Two unequal rooms joined by two doors

The hard box 0 < x < 14, 0 < y < 8 has a thin hard wall at x = 8, open for 1 < y < 3 and 4 < y < 6. Bound the lowest levels of the continuum −∇².

Bounds, including those on the lowest level's shift, are rounded outwards (lower ones down, upper ones up). Gaps, percentages and the shift come from the printed numbers.

Without the wall, the first levels are 65π²/3136 = 0.2046 and 113π²/3136 = 0.3556. With the doors shut, the first is π²/32 = 0.308425. At energy E, the mode sin qy with q = mπ/8 has κ = √(q² − E), and with unit value at the wall and zero at both ends, its slope drops there by D = κ(coth 8κ + coth 6κ).

Weinstein's method lowers the levels by relaxing ψ = 0 on the wall to the single condition ∫gψ dy = 0. Take g = 1 on (0, 0.75), 6 on (0.75, 1), 11 on (3, 3.25), 5 on (3.25, 3.75), 12 on (3.75, 4), 10 on (6, 6.25) and 2 on (6.25, 8), so that G = ∫g sin qy dy = [1 + 5 cos(3q/4) − 6 cos(q) + 11 cos(3q) − 6 cos(13q/4) + 7 cos(15q/4) − 12 cos(4q) + 10 cos(6q) − 8 cos(25q/4) − 2 cos(8q)]/q. At E = 0.293:

m | κ | D | G | G²/D ≤
1 | 0.37254i | −2.582 | 11.480 | −51.04
2 | 0.5691 | 1.140 | −0.383 | 0.13
3 | 1.0464 | 2.093 | −0.323 | 0.05
4 | 1.4746 | 2.949 | −6.063 | 12.47
5 | 1.8874 | 3.775 | 6.465 | 11.08
6 | 2.293 | 4.586 | 8.276 | 14.94
7 | 2.695 | 5.390 | −1.258 | 0.30
8 | 3.0946 | 6.189 | −2.546 | 1.05
9 | 3.4926 | 6.985 | 0.961 | 0.14
10 | 3.8895 | 7.779 | 0.431 | 0.03

The later terms add at most 10.40, for a total of at most −0.45. A negative total means that the constraint removes the one level below E, so λ₁ ≥ 0.293. From above, let ψ solve −∇²ψ = Eψ in each room. Across the doors it is piecewise linear, with 0 at the ends and 4 at 1.5, 5 at 2, 5 at 2.5, 6 at 4.5, 6 at 5 and 5 at 5.5. Its transform is F = [−8 sin(q) + 6 sin(3q/2) + 2 sin(2q) + 10 sin(5q/2) − 10 sin(3q) − 12 sin(4q) + 12 sin(9q/2) + 2 sin(5q) + 8 sin(11q/2) − 10 sin(6q)]/q². At E = 0.297:

m | κ | D | F | F²D ≤
1 | 0.377872i | −3.487 | 12.709 | −563.2
2 | 0.5656 | 1.133 | 1.065 | 1.3
3 | 1.0445 | 2.089 | 1.032 | 2.3
4 | 1.473 | 2.946 | 6.206 | 113.5
5 | 1.8863 | 3.773 | −5.315 | 106.6
6 | 2.2923 | 4.585 | −7.257 | 241.5
7 | 2.6943 | 5.389 | 1.307 | 9.3
8 | 3.094 | 6.188 | 0.811 | 4.1
9 | 3.492 | 6.984 | −0.363 | 1.0
10 | 3.889 | 7.778 | 0.778 | 4.8

The later terms add at most 68.1, for a total of at most −10.7. This has the sign of ∫|∇ψ|² − Eψ², so λ₁ ≤ 0.297. With several functions of each kind the sums become matrices, whose negative eigenvalues count the levels. The first row below starts afresh, with a constant g on each piece of wall and a single hat function in each door, and later rows subdivide these, most finely near the wall's tips.

functions g, ψ | λ₁ | λ₂ | λ₃ | λ₄ | λ₁'s gap/shift | time
3, 2 | 0.2897 to 0.2993 | 0.396 to 0.410 | 0.707 to 0.737 | 0.739 to 0.760 | 69% | 0.1 s
11, 10 | 0.2934 to 0.2957 | 0.4011 to 0.4042 | 0.7184 to 0.7247 | 0.7517 to 0.7548 | 17% | 0.2 s
21, 18 | 0.29424 to 0.29481 | 0.4022 to 0.4031 | 0.7206 to 0.7224 | 0.7529 to 0.7538 | 4.1% | 0.3 s
45, 38 | 0.294489 to 0.294539 | 0.4025 to 0.4027 | 0.7213 to 0.7216 | 0.7532 to 0.7534 | 0.36% | 0.7 s

The shift of λ₁ from the shut room is 0.01388 to 0.01394, and the table divides by the first. That is 13% of what removing the wall would give, with 50% of it open.